First stop band for sound in a laminate of five layers

Longitudinal waves cross an infinite laminate of period 1, obeying −(p u′)′ = λ w u with λ = (2πν)². Its layers have thicknesses d = 0.15, 0.25, 0.45, 0.1 and 0.05, moduli p = 10, 1, 20, 4 and 50, and densities w = 12, 12, 8, 8 and 5. Bound the frequencies ν₁ and ν₂ at the edges of the first gap.

Bounds are rounded outwards (lower ones down, upper ones up). Percentages come from the printed numbers, and those after “at least” are rounded down.

The edges are the two lowest antiperiodic eigenvalues λⱼ = 1/xⱼ, and by Hadamard's theorem the period's transfer matrix has (2 + tr T)/4 = Π(1 − λxⱼ). A layer with r = d/p, m = wd and φ² = λrm multiplies (u, pu′) by [[cos φ, r sin φ/φ], [−λm sin φ/φ, cos φ]]. The running product T is a power series with exact rational coefficients, shown here cut short and rounded:

through layer | r | m | T₁₁ | T₁₂ | T₂₁ | T₂₂
1 | 0.015 | 1.8 | 1 − 0.0135λ + 3.0375×10⁻⁵λ² | 0.015 − 0.0000675λ | −1.8λ + 0.0081λ² | 1 − 0.0135λ + 3.0375×10⁻⁵λ²
2 | 0.25 | 3 | 1 − 0.8385λ + 0.086805λ² | 0.265 − 0.0403175λ | −4.8λ + 1.0986λ² | 1 − 0.4335λ + 0.034358λ²
3 | 0.0225 | 3.6 | 1 − 0.987λ + 0.14721λ² | 0.2875 − 0.0611075λ | −8.4λ + 4.3602λ² | 1 − 1.428λ + 0.21021λ²
4 | 0.025 | 0.8 | 1 − 1.207λ + 0.26681λ² | 0.3125 − 0.099766λ | −9.2λ + 5.2365λ² | 1 − 1.668λ + 0.27416λ²
5 | 0.001 | 0.25 | 1 − 1.2163λ + 0.27219λ² | 0.3135 − 0.10147λ | −9.45λ + 5.5394λ² | 1 − 1.7463λ + 0.29931λ²

The full, unrounded product has
(2 + tr T)/4 ≈ 1 − 0.74064375 λ + 0.1428766 λ² − 0.01083928 λ³ + 0.0004329733 λ⁴ − 1.063701×10⁻⁵ λ⁵ + …

The xⱼ are the Green's operator's eigenvalues, all positive, and Newton's identities give its traces sₙ = Σ xⱼⁿ:
s₁ = Σr Σm/4 = 0.3135×9.45/4 = 0.74064375
s₂ ≈ 0.74064375 s₁ − 0.1428766 × 2 ≈ 0.2628000
s₃ ≈ 0.74064375 s₂ − 0.1428766 s₁ + 0.01083928 × 3 ≈ 0.1213384
s₄ ≈ 0.74064375 s₃ − 0.1428766 s₂ + 0.01083928 s₁ − 0.0004329733 × 4 ≈ 0.05861671
s₅ ≈ 0.74064375 s₄ − 0.1428766 s₃ + 0.01083928 s₂ − 0.0004329733 s₁ + 1.063701×10⁻⁵ × 5 ≈ 0.02865875

Since x₁ ≤ s₁, ν₁ ≥ 0.184 (Lyapunov, Krein). The ratio sₙ/sₙ₋₁ bounds x₁ from below, being a weighted mean of the xⱼ. Likewise the roots of (s₃ − xs₂)(s₅ − xs₄) = (s₄ − xs₃)² are Ritz values, and bound x₁ and x₂ from below. From these s₂ to s₅, x² − 0.614943x + 0.0608809 ≈ 0, so x₁ ≥ 0.49093 and x₂ ≥ 0.124. Each leaves less of s₅ for the other: x₁⁵ + x₂⁵ ≤ s₅, with x₂ ≤ x₁, gives x₁ ≤ 0.49132 and x₂ ≤ 0.171. The exact traces confirm all four. Without rounding, in terms of ν = 1/(2π√x), and ending at other traces, against a true gap of about 0.1983 (uncertified, from the roots of 2 + tr T):

last trace | ν₁ | ν₂ | share of the gap proved
1 | ≥ 0.184 | ≥ 0.261 | none
2 | [0.222, 0.268] | ≥ 0.264 | none
3 | [0.2261, 0.2343] | ≥ 0.298 | 32.1%
4 | [0.2269, 0.2282] | [0.336, 0.614] | 54.4%
5 | [0.227059, 0.227149] | [0.386, 0.452] | 80.1%
6 | [0.2270771, 0.2270830] | [0.412, 0.431] | 93.3%
7 | [0.2270784, 0.2270789] | [0.4220, 0.4267] | 98.3%
8 | [0.2270785, 0.2270786] | [0.4245, 0.4257] | 99.6%
9 | [0.2270785, 0.2270786] | [0.42514, 0.42543] | 99.9%

Nine traces take 16 ms and forbid 0.2270786 < ν < 0.42514, a band 61% as wide as its central frequency. By their upper bounds, the two edges supply at least 66% and 18% of s₁, and 97% and 2.2% of s₃. The travel time is Σ√(rm) ≈ 0.164 + 0.866 + 0.285 + 0.141 + 0.0158, so Bragg's condition gives ν ≈ 0.340, inside the gap.